The 4dσ level of NaLi¹³⁺ at R = 1.5 bohr

An electron in ℝ³ has H = −½Δ − 11/r_A − 3/r_B in atomic units, with A and B fixed 1.5 apart. In ξ = (r_A+r_B)/1.5 and η = (r_B−r_A)/1.5, 4dσ has axial angular momentum m = 0, one node in ξ and 2 nodes in η. We enclose the 4dσ eigenvalue E.

Bounds are rounded outwards (lower ones down, upper ones up). Gaps and percentages come from the printed numbers, unless stated otherwise.

At R = 0 the level is the 4d state of charge 14, at −49/8. 2sσ, 3pσ and 4dσ never cross, so at large R they end at −121/8 (n = 2 on A), −121/18 (n = 3 on A) and −121/32 (n = 4 on A), 4dσ with parabolic numbers n₁ = 1, n₂ = 2.

With E = −(8/9)p², 2r_Ar_B(H−E) splits into
X = −∂(ξ²−1)∂ + p²(ξ²−1) − 21ξ on ξ > 1 and Y = −∂(1−η²)∂ + p²(1−η²) − 12η on |η| < 1.
Let α be X's second eigenvalue, and β Y's third. Both grow with p, and they cancel at the p of 4dσ. So any p and λ with α ≥ λ ≥ −β prove E ≥ −(8/9)p², and the reverse inequalities prove the reverse.

For a lower bound take p = 2.64 and λ = −12.3, and put ν = 21/2p = 175/44 and x = 5.28(ξ−1). Expand in Laguerre functions, f = e^(−x/2) Σ cₖLₖ(x). X is the diagonal 10.56(k+1/2) − ν(ν−1) − 21, plus D†D with D = x d/dx + x/2 − 131/44. D†D is a sum of squares that link neighbouring k. Dropping the squares that reach k ≥ 4 can only lower X + 12.3. It leaves a diagonal tail ≥ 26.9 and this form, exact in the proof and rounded here:
−15.26c₀² − 4.701c₁² + 5.859c₂² + 16.42c₃² + (2.977c₀ + c₁)² + (1.977c₁ + 2c₂)² + (0.9773c₂ + 3c₃)².
Gaussian elimination, here and below on the exact form, gives the pivots −6.40 (c₀), 1.59 (c₁), 1.00 (c₂), 16.8 (c₃). Each negative one counts an eigenvalue under λ, and with one negative pivot, α ≥ −12.3.

On series Σ (2l+1)uₗPₗ(η) of Legendre polynomials, Y − 12.3 has the form Σ [(2l+1)(l²+l−24.3)uₗ² + 12(l+1)(uₗ−uₗ₊₁)² + 6.9696(l+1)(l+2)(uₗ−uₗ₊₂)²/(2l+3)]. Dropping the squares that reach l ≥ 8 leaves a tail ≥ 47.7 and this symmetric 8×8 band matrix:
l | diagonal | to l+1 | to l+2 | pivot
0 | −7.654 | −12 | −4.646 | −7.65
1 | −22.54 | −24 | −8.364 | −3.72
2 | −14.91 | −36 | −11.95 | 63.0
3 | 21.75 | −48 | −15.49 | 40.5
4 | 100.3 | −60 | −19.01 | 41.8
5 | 232.7 | −72 | −22.52 | 80.4
6 | 405.1 | −84 | – | 252
7 | 582.0 | – | – | 524
With 2 negative pivots, β ≥ 12.3 and E ≥ −(8/9)(2.64)² ≥ −6.196.

For an upper bound keep every square, but set the coefficients with k ≥ 4 or l ≥ 8 to zero, which can only raise α and β. At p = 2.62, λ = −12.4 and ν = 525/131, X + 12.4 gives
−15.41c₀² − 4.933c₁² + 5.547c₂² + 16.03c₃² + (3.008c₀ + c₁)² + (2.008c₁ + 2c₂)² + (1.008c₂ + 3c₃)² + (0.007634c₃)²,
with pivots −6.37 (c₀), 1.52 (c₁), −0.0611 (c₂), 175 (c₃), so α < −12.4. Y − 12.4 gives Σ [(2l+1)(l²+l−24.4)uₗ² + 12(l+1)(uₗ−uₗ₊₁)² + 6.8644(l+1)(l+2)(uₗ−uₗ₊₂)²/(2l+3)]:
l | diagonal | to l+1 | to l+2 | pivot
0 | −7.824 | −12 | −4.576 | −7.82
1 | −22.96 | −24 | −8.237 | −4.56
2 | −15.66 | −36 | −11.77 | 50.3
3 | 20.69 | −48 | −15.25 | 35.0
4 | 98.89 | −60 | −18.72 | 26.9
5 | 231.0 | −72 | −22.18 | −22.2
6 | 429.1 | −84 | – | 1161
7 | 705.3 | – | – | 726
With 3 negative pivots, β < 12.4 and E < −6.101.

Keeping N Laguerre and L Legendre terms, and tuning p, gives these bounds on E. The spreads are the distances between the two bounds on α, and on β, at the true p.
N | L | α spread | β spread | lower | upper | gap/(−E) | time
0 | 0 | – | – | −21.4 | none | – | 6 ms
3 | 4 | 0.1 | 5 | −8.29 | −5.81 | 40% | 20 ms
3 | 6 | 0.1 | 0.4 | −6.29 | −6.11 | 2.9% | 10 ms
4 | 8 | 3×10⁻⁸ | 0.004 | −6.1409 | −6.1394 | 0.024% | 20 ms
4 | 10 | 3×10⁻⁸ | 1×10⁻⁵ | −6.1395300 | −6.1395267 | 5.4×10⁻⁵% | 10 ms
4 | 12 | 3×10⁻⁸ | 7×10⁻⁹ | −6.139526833 | −6.139526818 | 2.4×10⁻⁷% | 8 ms
The first row, with no squares, solves 6p + 10.5/p − 110.25/p² = 27. With long cuts but one whole group of squares omitted, the bound is −12.1 without 12(1−η) (97% too low), −8.20 without p²(1−η²) (34% too low) and −7.45 without D†D (21% too low).

Uncertified, the eigenfunctions of X and Y for 4dσ have ⟨ξ⟩ = 1.652, ⟨ξ²⟩ = 3.096, ⟨η⟩ = −0.312 and ⟨η²⟩ = 0.423. So ⟨1/r_A⟩ = (4/3)(1.652 − 0.312)/(3.096 − 0.423) = 0.668, ⟨1/r_B⟩ = (4/3)(1.652 + 0.312)/(3.096 − 0.423) = 0.980. Their unrounded values give ⟨−½Δ⟩ = 4.15 and, by the virial theorem, dE/dR = 1.3.

Going through the united atom's n = 4 shell, cuts that reach a gap of 0.01% before rounding give:
level | ξ, η nodes | p | N | L | E
4sσ | 3, 0 | 2.3 | 6 | 7 | [−4.7570, −4.7568]
4pσ | 2, 1 | 2.4 | 5 | 8 | [−5.0991, −5.0988]
4pπ | 2, 0 | 2.3 | 4 | 7 | [−4.8959, −4.8958]
4dσ | 1, 2 | 2.6 | 4 | 9 | [−6.1397, −6.1395]
4dπ | 1, 1 | 2.5 | 4 | 8 | [−5.3924, −5.3922]
4dδ | 1, 0 | 2.4 | 4 | 6 | [−5.0811, −5.0806]
4fσ | 0, 3 | 3.1 | 3 | 10 | [−8.2756, −8.2753]
4fπ | 0, 2 | 2.7 | 3 | 9 | [−6.4266, −6.4263]
4fδ | 0, 1 | 2.5 | 3 | 7 | [−5.6724, −5.6720]
4fφ | 0, 0 | 2.4 | 3 | 6 | [−5.2981, −5.2979]
This proves 4fσ < 4fπ < 4dσ < 4fδ < 4dπ < 4fφ < 4pσ < 4dδ < 4pπ < 4sσ.